CH₃ torsion in ethyl cyanate: the A–E splitting

The CH₃ group of ethyl cyanate (SMILES CCOC#N), with the dihedral C–C–O–C near 175°, turns about its C–C bond. In cm⁻¹, on 2π-periodic functions,

H = −6.28 d²/dφ² + V, V = 1147(1 − cos 3φ)/2 − 5(1 − cos 6φ)/2.

V was fitted to MP2/def2-TZVP energies along a relaxed scan, and F = 6.28 comes from the reduced moment of inertia; the rounded numbers define H.

H mixes the waves exp(imφ) only within a class of m modulo 3. Let E_A and E_E be the lowest levels for m ≡ 0 and m ≡ 1, and bound δ = E_E − E_A. All claims are about this model, not about experiment.

Bounds, including derived ones, are rounded outwards (lower ones down, upper ones up). Widths, ratios and the difference of two Ritz values come from the printed numbers.

With c = cos 3φ, V = 568.5 − 573.5c + 5c² ≥ 0. The positive function exp(bc) has local energy Hψ/ψ = V + 56.52(bc − b²(1 − c²)). At b = 2.1 that is 319.2468 − 454.808c + 254.2532c², least at c = 0.894, so by Barta's inequality both levels are at least 115.85.

In plane waves the diagonal is 6.28m² + 571, and m is coupled to m ± 3 by −286.75 and to m ± 6 by 1.25. For E_E keep the 5 waves m = −5, −2, 1, 4, 7, whose diagonal entries are 728, 596.12, 577.28, 671.48, 878.72. The lowest eigenvector of this block is about (0.270, 0.561, 0.637, 0.425, 0.163), and gives E_E ≤ 134.0.

Since V ≥ 0 and E_E ≤ 134, on the omitted waves H − E_E is at least the diagonal matrix 6.28m² − 134, which is 267.92 at m = −8, 494 at m = 10, 625.88 at m = −11 and 927.32 at m = 13, and larger beyond. Eliminating them (a Schur complement) therefore takes at most Σₘ H_am H_mb/(6.28m² − 134) from the block, as a matrix in a and b. The corners lose 286.75²/267.92 + 1.25²/625.88 = 306.91 at m = −5 and 286.75²/494 + 1.25²/927.32 = 166.45 at m = 7; the off-diagonal entries beside them lose −1.34 and −0.726, and the diagonal loses 0.00583 at m = −2 and 0.00316 at m = 4. With 88.0 subtracted from its diagonal, the lowered block has the positive pivots 333.1, 263.6, 179.6, 130.0, 3.7. So E_E ≥ 88.0.

Keeping more waves of least |m| in each class gives (fewer than 3 do not bound δ, and are left out):

waves | E_A | E_E | δ | width/final δ | time
3 | [−1948, 194] | ≤ 198.1 | no bound | – | 7 ms
5 | [105.1, 132.0] | [88.0, 134.0] | [−44, 29] | 1900000 | 20 ms
7 | [122.2, 123.4] | [121.8, 123.7] | [−1.6, 1.5] | 82000 | 30 ms
9 | [122.718, 122.752] | [122.707, 122.770] | [−0.045, 0.052] | 2600 | 70 ms
11 | [122.72847, 122.72899] | [122.7283, 122.7295] | [−0.0007, 0.0011] | 47 | 80 ms
13 | [122.7285916, 122.7285964] | [122.728628, 122.728641] | [3.1×10⁻⁵, 5.0×10⁻⁵] | 0.50 | 90 ms
15 | [122.728592509, 122.728592536] | [122.728630460, 122.728630540] | [3.792×10⁻⁵, 3.804×10⁻⁵] | 0.0032 | 100 ms
17 | [122.72859251314, 122.72859251324] | [122.72863047188, 122.72863047220] | [3.795864×10⁻⁵, 3.795906×10⁻⁵] | 1.1×10⁻⁵ | 200 ms

With 3 waves the omitted floor, 157 at |m| = 5, is not above the rounded upper bound 198.1, so E_E has no Schur bound. Barta's bound misses E_A by 6.9, or 180000 times δ, and the Schur bound overtakes it with 7 waves. The two levels' brackets separate with 13 waves. The difference of two Ritz values is no bound: with 11 waves it is 0.00051. For ethyl cyanate the splitting is 1.1379 to 1.1380 MHz, 6.04×10⁻⁶ of the free rotor's value 6.28 cm⁻¹.

Changing one thing at a time:

change | waves | E_A | δ | lower end/3.795864×10⁻⁵
CD₃ (F = 3.64) | 21 | [94.083, 94.084] | [1.199×10⁻⁷, 1.201×10⁻⁷] | 0.00316
CT₃ (F = 2.75) | 25 | [82.008, 82.009] | [3.224×10⁻⁹, 3.225×10⁻⁹] | 8.49×10⁻⁵
cos 6φ term dropped | 17 | [123.66, 123.67] | [3.67057×10⁻⁵, 3.67064×10⁻⁵] | 0.967
coefficient 1147 lowered to 970 | 17 | [112.41, 112.42] | [0.0001420, 0.0001421] | 3.74
coefficient 1147 raised to 1300 | 19 | [131.00, 131.01] | [1.304×10⁻⁵, 1.305×10⁻⁵] | 0.344

Without the term in cos 6φ H is Mathieu's operator with q = 1147/56.52 ≈ 20.2937. The deep-well formula 339.12·√(2/π)·q^(3/4)·exp(−4√q) gives 3.864×10⁻⁵, which is 1.05 times the certified 3.67057×10⁻⁵.

Gaps and ratios use the printed bounds unless stated. Intermediate decimals and uncertified values are each rounded from full precision. The final splitting is the row with 17 waves.